Ground-state bootstrap of a double well coupled to two harmonic modes

On the whole of ℝ³, with ħ = 1, H = ½(p_x² + p_y² + p_z²) + V and
  V = 0.25(x² − 1)² + 0.5(y − x/2)² + (z − x/2)².
Bound the ground energy E₀ on both sides.

Bounds, including derived ones, are rounded outwards (lower ones down, upper ones up). Widths, growth factors and percentages come from the printed numbers, and keep two significant digits.

Expanded, V = 0.25x⁴ − 0.125x² − 0.5xy − xz + 0.5y² + z² + 0.25. The ground state is invariant under (x, y, z) → (−x, −y, −z). The partial derivatives of V are
  V_x = x³ − 0.25x − 0.5y − z
  V_y = −0.5x + y
  V_z = −x + 2z
Stationarity, ⟨[H, O]⟩ = 0, gives
  O = xp_x: ⟨p_x²⟩ = ⟨x⁴⟩ − 0.25⟨x²⟩ − 0.5⟨xy⟩ − ⟨xz⟩
  O = yp_y: ⟨p_y²⟩ = −0.5⟨xy⟩ + ⟨y²⟩
  O = zp_z: ⟨p_z²⟩ = −⟨xz⟩ + 2⟨z²⟩
  O = xp_y − yp_x: −⟨x³y⟩ − 0.5⟨x²⟩ + 1.25⟨xy⟩ + 0.5⟨y²⟩ + ⟨yz⟩ = 0
  O = xp_z − zp_x: −⟨x³z⟩ − ⟨x²⟩ + 2.25⟨xz⟩ + 0.5⟨yz⟩ + ⟨z²⟩ = 0
So E₀ = ⟨ε⟩, with ε = 0.75x⁴ − 0.25x² − xy − 2xz + y² + 2z² + 0.25.

Every state has ⟨O†O⟩ ≥ 0, and the ground state also has ⟨O†[H, O]⟩ ≥ 0, as O cannot lower its energy. For O = ∂_x + W, with a polynomial W, these are ⟨P⟩ ≥ 0 and ⟨N⟩ ≥ 0, where
  P = xV_x + W² − W_x, N = ½V_xx − 2WV_x + 0.5|∇W|², and likewise in the other variables.

From below:
  O = ∂_x + 0.73x − 0.31y − 0.48z: P₁ = x⁴ + 0.2829x² − 0.9526xy − 1.7008xz + 0.0961y² + 0.2976yz + 0.2304z² − 0.73
  O = ∂_y − 0.31x + 0.93y − 0.07z: P₂ = 0.0961x² − 1.0766xy + 0.0434xz + 1.8649y² − 0.1302yz + 0.0049z² − 0.93
  O = ∂_z − 0.48x − 0.07y + 1.3z: P₃ = 0.2304x² + 0.0672xy − 2.248xz + 0.0049y² − 0.182yz + 3.69z² − 1.3
  ε − 0.5P₁ − 0.5P₂ − 0.5P₃ = 0.25x⁴ − 0.5547x² − 0.019xy − 0.0473xz + 0.01705y² + 0.0073yz + 0.03735z² + 1.73
This equals 1.39 + Σ vᵀGv, where the positive pivots of G's Gaussian elimination show that it is a sum of squares:
  v = (x², 1), G = [0.25, −0.28735; −0.28735, 0.34], pivots ≈ 0.25, 0.0097
  v = (z, y, x), G = [0.03735, 0.00365, −0.02365; 0.00365, 0.01705, −0.0095; −0.02365, −0.0095, 0.02], pivots ≈ 0.037, 0.017, 0.0019
Hence E₀ ≥ 1.39.

Give weight 1 to x and weight 2 to y, z and each momentum. Both conditions, for all O up to a total weight, and stationarity, for products of two such O, form a semidefinite program in the moments. Its least and greatest ⟨H⟩ bound E₀, and its duals are checked exactly. The width between the bounds is relative to the zero-point energy, E₀ − min V ≈ 1.69.

constraints | free moments | lower | upper | width | seconds
⟨V⟩ with position moments only | 7 | 0 | none | — | 0.02
weight 2, without ⟨O†[H, O]⟩ ≥ 0 | 6 | 1.42 | none | — | 0.02
weight 2 (8 operators) | 6 | 1.42 | 1.86 | 0.26 | 0.04
weight 3 (14 operators) | 15 | 1.6847 | 1.761 | 0.045 | 0.07
weight 4 (35 operators) | 31 | 1.693488 | 1.693555 | 4.0×10⁻⁵ | 0.3
weight 5 (56 operators) | 69 | 1.69352106 | 1.69352122 | 9.5×10⁻⁸ | 1

Trial states give E₀ ≤ 1.82 (Hartree product) and E₀ ≤ 1.69352115 (24 oscillator states a variable). The bootstrap's upper bound passes the first at weight 3.

With constraints left out at weight 4, each bound's distance from the opposite end of the best interval, [1.69352106, 1.69352115], grows by the factor in brackets:

restriction | lower | upper
no product of two momenta | 1.69319 (×10) | 1.6968 (×97)
⟨O†O⟩ only without momenta | 1.38 (×9500) | 1.728 (×1000)
⟨O†[H, O]⟩ ≥ 0 only to weight 3, stationarity kept | 1.6847 (×270) | 1.761 (×2000)
no O of weight 4 acts on x | 1.6850 (×260) | 1.727 (×990)
no O of weight 4 acts on z | 1.69332 (×6.1) | 1.69408 (×16)

The same constraints bound other means. The further columns are uncertified.

mean of | certified at weight 4 | a loose optimum at weight 2, without ⟨O†[H, O]⟩ ≥ 0 | Hartree product state
x² | [0.64033, 0.64079] | 1.148 | 0.49
y² | [0.57605, 0.57617] | 0.68 | 0.50
z² | [0.44341, 0.44352] | 0.56 | 0.35
xy | [0.18895, 0.18917] | 0.42 | 0 within 10⁻⁴
yz | [0.08219, 0.08230] | 0.19 | 0 within 10⁻⁴
xz | [0.21351, 0.21374] | 0.45 | 0 within 10⁻⁴
x⁴ | [1.00891, 1.00956] | 1.317 | 0.65
p_x² | [0.54084, 0.54105] | 0.37 | 0.52

The loose optimum has ⟨x⁴⟩/⟨x²⟩² = 1.00, as if |x| took a single value, while the true ratio is in [2.457, 2.463]. The variance of z is at least 0.443, so the dipole sum rule makes its polarizability at least 4 × 0.443² ≥ 0.784. A Gaussian with variances 0.47, 0.5 and 0.35 gives E₀ ≤ 1.831, above the best upper bound by 8.1% of the zero-point energy.